The 2pσ level of OB¹²⁺ at R = 0.5 bohr

An electron in ℝ³ has H = −½Δ − 8/r_A − 5/r_B in atomic units, with A and B fixed 0.5 apart. In ξ = (r_A+r_B)/0.5 and η = (r_B−r_A)/0.5, 2pσ has axial angular momentum m = 0, no node in ξ and one node in η. We enclose the 2pσ eigenvalue E.

Bounds are rounded outwards (lower ones down, upper ones up). Gaps and percentages come from the printed numbers, unless stated otherwise.

At R = 0 the level is the 2p state of charge 13, at −169/8. 1sσ and 2pσ never cross, so at large R they end at −32 (n = 1 on A) and −25/2 (n = 1 on B), 2pσ with parabolic numbers n₁ = 0, n₂ = 0.

With E = −8p², 2r_Ar_B(H−E) splits into
X = −∂(ξ²−1)∂ + p²(ξ²−1) − 6.5ξ on ξ > 1 and Y = −∂(1−η²)∂ + p²(1−η²) − 1.5η on |η| < 1.
Let α be X's lowest eigenvalue, and β Y's second. Both grow with p, and they cancel at the p of 2pσ. So any p and λ with α ≥ λ ≥ −β prove E ≥ −8p², and the reverse inequalities prove the reverse.

For a lower bound take p = 1.83 and λ = −3.7, and put ν = 6.5/2p = 325/183 and x = 3.66(ξ−1). Expand in Laguerre functions, f = e^(−x/2) Σ cₖLₖ(x). X is the diagonal 7.32(k+1/2) − ν(ν−1) − 6.5, plus D†D with D = x d/dx + x/2 − 142/183. D†D is a sum of squares that link neighbouring k. Dropping the squares that reach k ≥ 2 can only lower X + 3.7. It leaves a diagonal tail ≥ 14.1 and this form, exact in the proof and rounded here:
−0.5181c₀² + 6.802c₁² + (0.7760c₀ + c₁)².
Gaussian elimination, here and below on the exact form, gives the pivots 0.0840 (c₀), 0.638 (c₁). Each negative one counts an eigenvalue under λ, and with no negative pivot, α ≥ −3.7.

On series Σ (2l+1)uₗPₗ(η) of Legendre polynomials, Y − 3.7 has the form Σ [(2l+1)(l²+l−5.2)uₗ² + 1.5(l+1)(uₗ−uₗ₊₁)² + 3.3489(l+1)(l+2)(uₗ−uₗ₊₂)²/(2l+3)]. Dropping the squares that reach l ≥ 5 leaves a tail ≥ 24.8 and this symmetric 5×5 band matrix:
l | diagonal | to l+1 | to l+2 | pivot
0 | −1.467 | −1.5 | −2.233 | −1.47
1 | −1.081 | −3 | −4.019 | 0.452
2 | 19.47 | −4.5 | −5.741 | 21.7
3 | 62.12 | −6 | – | 20.9
4 | 144.9 | – | – | 140
With one negative pivot, β ≥ 3.7 and E ≥ −8(1.83)² ≥ −26.80.

For an upper bound keep every square, but set the coefficients with k ≥ 2 or l ≥ 5 to zero, which can only raise α and β. At p = 1.815, λ = −3.73 and ν = 650/363, X + 3.73 gives
−0.5557c₀² + 6.704c₁² + (0.7906c₀ + c₁)² + (−0.2094c₁)²,
which is about −0.46 at (c₀, c₁) = (8, −1), so α < −3.73. Y − 3.73 gives Σ [(2l+1)(l²+l−5.23)uₗ² + 1.5(l+1)(uₗ−uₗ₊₁)² + 3.294225(l+1)(l+2)(uₗ−uₗ₊₂)²/(2l+3)]:
l | diagonal | to l+1 | to l+2 | pivot
0 | −1.534 | −1.5 | −2.196 | −1.53
1 | −1.237 | −3 | −3.953 | 0.230
2 | 19.19 | −4.5 | −5.647 | 19.2
3 | 69.16 | −6 | – | −17.9
4 | 161.1 | – | – | 167
With 2 negative pivots, β < 3.73 and E < −26.35.

Keeping N Laguerre and L Legendre terms, and tuning p, gives these bounds on E. The spreads are the distances between the two bounds on α, and on β, at the true p.
N | L | α spread | β spread | lower | upper | gap/(−E) | time
0 | 0 | – | – | −73.9 | none | – | 5 ms
2 | 3 | 0.0005 | 0.8 | −32.0 | −26.1 | 22% | 7 ms
2 | 5 | 0.0005 | 0.007 | −26.546 | −26.498 | 0.18% | 6 ms
2 | 7 | 0.0005 | 7×10⁻⁶ | −26.5022 | −26.4992 | 0.011% | 7 ms
3 | 7 | 8×10⁻⁶ | 7×10⁻⁶ | −26.499952 | −26.499865 | 0.00033% | 6 ms
4 | 9 | 3×10⁻⁷ | 2×10⁻⁹ | −26.4998790 | −26.4998770 | 7.5×10⁻⁶% | 7 ms
The first row, with no squares, solves 2p + 3.25/p − 10.5625/p² = 6. With long cuts but one whole group of squares omitted, the bound is −44.4 without p²(1−η²) (68% too low), −41.5 without 1.5(1−η) (57% too low) and −29.2 without D†D (10% too low).

Uncertified, the eigenfunctions of X and Y for 2pσ have ⟨ξ⟩ = 1.335, ⟨ξ²⟩ = 1.889, ⟨η⟩ = −0.457 and ⟨η²⟩ = 0.546. So ⟨1/r_A⟩ = 4(1.335 − 0.457)/(1.889 − 0.546) = 2.62, ⟨1/r_B⟩ = 4(1.335 + 0.457)/(1.889 − 0.546) = 5.34. Their unrounded values give ⟨−½Δ⟩ = 21.1 and, by the virial theorem, dE/dR = 11.

Changing the number of η nodes from 1, cuts that reach a gap of 0.01% before rounding give:
level | ξ, η nodes | p | N | L | E
1sσ | 0, 0 | 2.3 | 3 | 7 | [−42.357, −42.356]
2pσ | 0, 1 | 1.8 | 3 | 6 | [−26.501, −26.499]
3dσ | 0, 2 | 1.2 | 3 | 7 | [−11.093, −11.092]
4fσ | 0, 3 | 0.83 | 4 | 7 | [−5.4667, −5.4666]
5gσ | 0, 4 | 0.65 | 5 | 7 | [−3.4204, −3.4201]